Closed walks for free fermions on an infinite decorated chain of five sites per cell

Each site has one fermion mode, and the number of particles is free. H is the sum of h over all shifts of the site numbers by multiples of 5. Enclose the ground-state energy per cell, e₀, for
  (a) h = (−c₁†c₂ + c₂†c₃ − c₃†c₄ − c₄†c₅ − c₄†c₈ − c₅†c₈ + h.c.)
  (b) h = (−3c₁†c₂ − 3c₂†c₃ − 2c₃†c₄ − 3c₄†c₅ − c₄†c₈ − c₅†c₈ + h.c.) + c₁†c₁ + c₂†c₂ − c₃†c₃ + c₄†c₄ − c₅†c₅
  (c) h = (c₁†c₂ − c₂†c₃ + c₃†c₄ + c₄†c₅ − 2c₄†c₈ + c₅†c₈ + h.c.) + c₁†c₁ + c₂†c₂ + c₅†c₅

Bounds, including intermediate ones, are rounded outwards (lower ones down, upper ones up). Percentages come from the rounded numbers as printed.

(a) Let T be the one-particle matrix, with traces per cell. Filling its negative levels gives e₀ = (tr T − S)/2, with S = tr |T|. S is bounded through the traces of powers of T, which are sums over closed walks. Here tr T = 0. Applied to each site's unit vector, T, T² and T³ give the nonzero amplitudes (with × marking repeats)
  site 1: {−1}, {−1, 1}, {−2, 1 ×3}
  site 2: {−1, 1}, {−1 ×3, 2}, {−2, 1 ×5, 5}
  site 3: {−1 ×3, 1}, {−1, 1 ×5, 4}, {−6 ×2, −5, −2, −1 ×6, 1 ×2, 5}
  site 4: {−1 ×3}, {−1 ×2, 1 ×5, 3}, {−6 ×2, −4, −2, −1 ×6, 1 ×3}
  site 5: {−1 ×2}, {−1, 1 ×4, 2}, {−5, −4, −2, −1 ×6, 1 ×3}
Their squared norms add up to tr T² = 1 + 2 + 4 + 3 + 2 = 12, tr T⁴ = 2 + 7 + 22 + 16 + 9 = 56 and tr T⁶ = 7 + 34 + 134 + 101 + 54 = 330. By Hölder's inequality, √((tr T²)³/tr T⁴) ≤ S ≤ √(n tr T²) for n sites. That is √(12³/56) ≤ S ≤ √(5·12), or 5.5549 ≤ S ≤ 7.7460.

By the rows' sums of absolute values, every level has a size x between 0 and 4. Sum over the levels a polynomial that is nonnegative there, and whose only odd power is x:
  (2x − 3)²(4 − x)(x + 7) = −4x⁴ + 139x² − 363x + 252, so S ≤ (−4·56 + 139·12 + 252·5)/363 = 2704/363 ≤ 7.4491
  (2x² − 7x + 5)²(4x² + 28x + 59) = 16x⁶ − 272x⁴ + 2211x² − 3430x + 1475, so S ≤ (16·330 − 272·56 + 2211·12 + 1475·5)/3430 = 4791/686 ≤ 6.9840
  x(x − 2)²(4 − x)(x² + 8x + 18) = −x⁶ + 26x⁴ − 232x² + 288x, so S ≥ (330 − 26·56 + 232·12)/288 = 829/144 ≥ 5.7569
Finally, e₀ = −S/2.

Hence −3.4920 ≤ e₀ ≤ −2.8784, a gap of 21% of the upper bound's depth below the spectrum's mean (at 0). A grid of wavevectors gives −3.366 (uncertified).

(b) Here tr T = 1. Applied to each site's unit vector, T, T² and T³ give the nonzero amplitudes
  site 1: {−3, 1}, {−6, 9, 10}, {−63, −18, −9 ×2, 9, 28}
  site 2: {−3 ×2, 1}, {−6, 3 ×2, 6, 19}, {−75, −63, −18, −12, −6 ×3, 6, 37}
  site 3: {−3, −2, −1 ×3}, {2 ×2, 3, 5, 6, 9, 16}, {−75, −52, −32, −30, −24, −8 ×3, −6 ×2, −4, −2 ×2, 9}
  site 4: {−3, −2, −1, 1}, {1, 2 ×3, 3 ×2, 6, 15}, {−52, −49, −32, −18, −9, −8, −6 ×2, −4 ×3, −2, 6, 9}
  site 5: {−3, −1 ×2}, {1, 2, 3, 5, 6, 11}, {−49, −30, −19, −18, −12, −9, −8 ×2, −6 ×3, −2}
So tr T² = 10 + 19 + 16 + 15 + 11 = 71, tr T⁴ = 217 + 451 + 415 + 292 + 196 = 1571 and tr T⁶ = 5320 + 11575 + 11198 + 6839 + 4451 = 39383. By Hölder's inequality, √(71³/1571) ≤ S ≤ √(5·71), or 15.0938 ≤ S ≤ 18.8415.

Now x ≤ 8:
  (2x − 7)²(8 − x)(x + 15) = −4x⁴ + 627x² − 3703x + 5880, so S ≤ (−4·1571 + 627·71 + 5880·5)/3703 ≤ 18.2644
  (x² − 7x + 10)²(x² + 14x + 59) = x⁶ − 68x⁴ + 2211x² − 6860x + 5900, so S ≤ (39383 − 68·1571 + 2211·71 + 5900·5)/6860 ≤ 17.3522
Finally, e₀ = (1 − S)/2.

Hence −8.1761 ≤ e₀ ≤ −7.0469, a gap of 15% of the upper bound's depth below the spectrum's mean (at 1/2). A grid of wavevectors gives −7.731.

(c) Here tr T = 3. Applied to each site's unit vector, T, T² and T³ give the nonzero amplitudes
  site 1: {1 ×2}, {−1, 2 ×2}, {−2, −1 ×2, 2, 4, 5}
  site 2: {−1, 1 ×2}, {−1 ×3, 2 ×2, 3}, {−9, −1 ×2, 1, 2 ×2, 5, 6}
  site 3: {−2, −1, 1 ×2}, {−2 ×2, −1 ×3, 1 ×2, 7}, {−17, −9, −2 ×4, −1, 1 ×2, 2 ×2, 4, 7, 12}
  site 4: {−2, 1 ×2}, {−2 ×2, −1 ×2, 1 ×2, 2, 6}, {−17, −3, −2 ×2, −1 ×3, 1 ×3, 2, 4, 6, 12}
  site 5: {1 ×3}, {−1 ×3, 1 ×2, 3}, {−2 ×2, −1 ×4, 1 ×3, 6, 7}
So tr T² = 2 + 3 + 7 + 6 + 3 = 21, tr T⁴ = 9 + 20 + 62 + 52 + 14 = 157 and tr T⁶ = 51 + 153 + 606 + 512 + 100 = 1422. By Hölder's inequality, √(21³/157) ≤ S ≤ √(5·21), or 7.6803 ≤ S ≤ 10.2470.

Now x ≤ 5:
  (x − 2)²(5 − x)(x + 9) = −x⁴ + 57x² − 196x + 180, so S ≤ (−157 + 57·21 + 180·5)/196 = 485/49 ≤ 9.8980
  (x² − 4x + 3)²(x² + 8x + 19) = x⁶ − 23x⁴ + 235x² − 384x + 171, so S ≤ (1422 − 23·157 + 235·21 + 171·5)/384 = 3601/384 ≤ 9.3777
  x(2x − 5)²(5 − x)(8x² + 80x + 225) = −32x⁶ + 1300x⁴ − 18125x² + 28125x, so S ≥ (32·1422 − 1300·157 + 18125·21)/28125 ≥ 7.8943
Finally, e₀ = (3 − S)/2.

Hence −3.1889 ≤ e₀ ≤ −2.4471, a gap of 19% of the upper bound's depth below the spectrum's mean (at 3/2). A grid of wavevectors gives −2.868.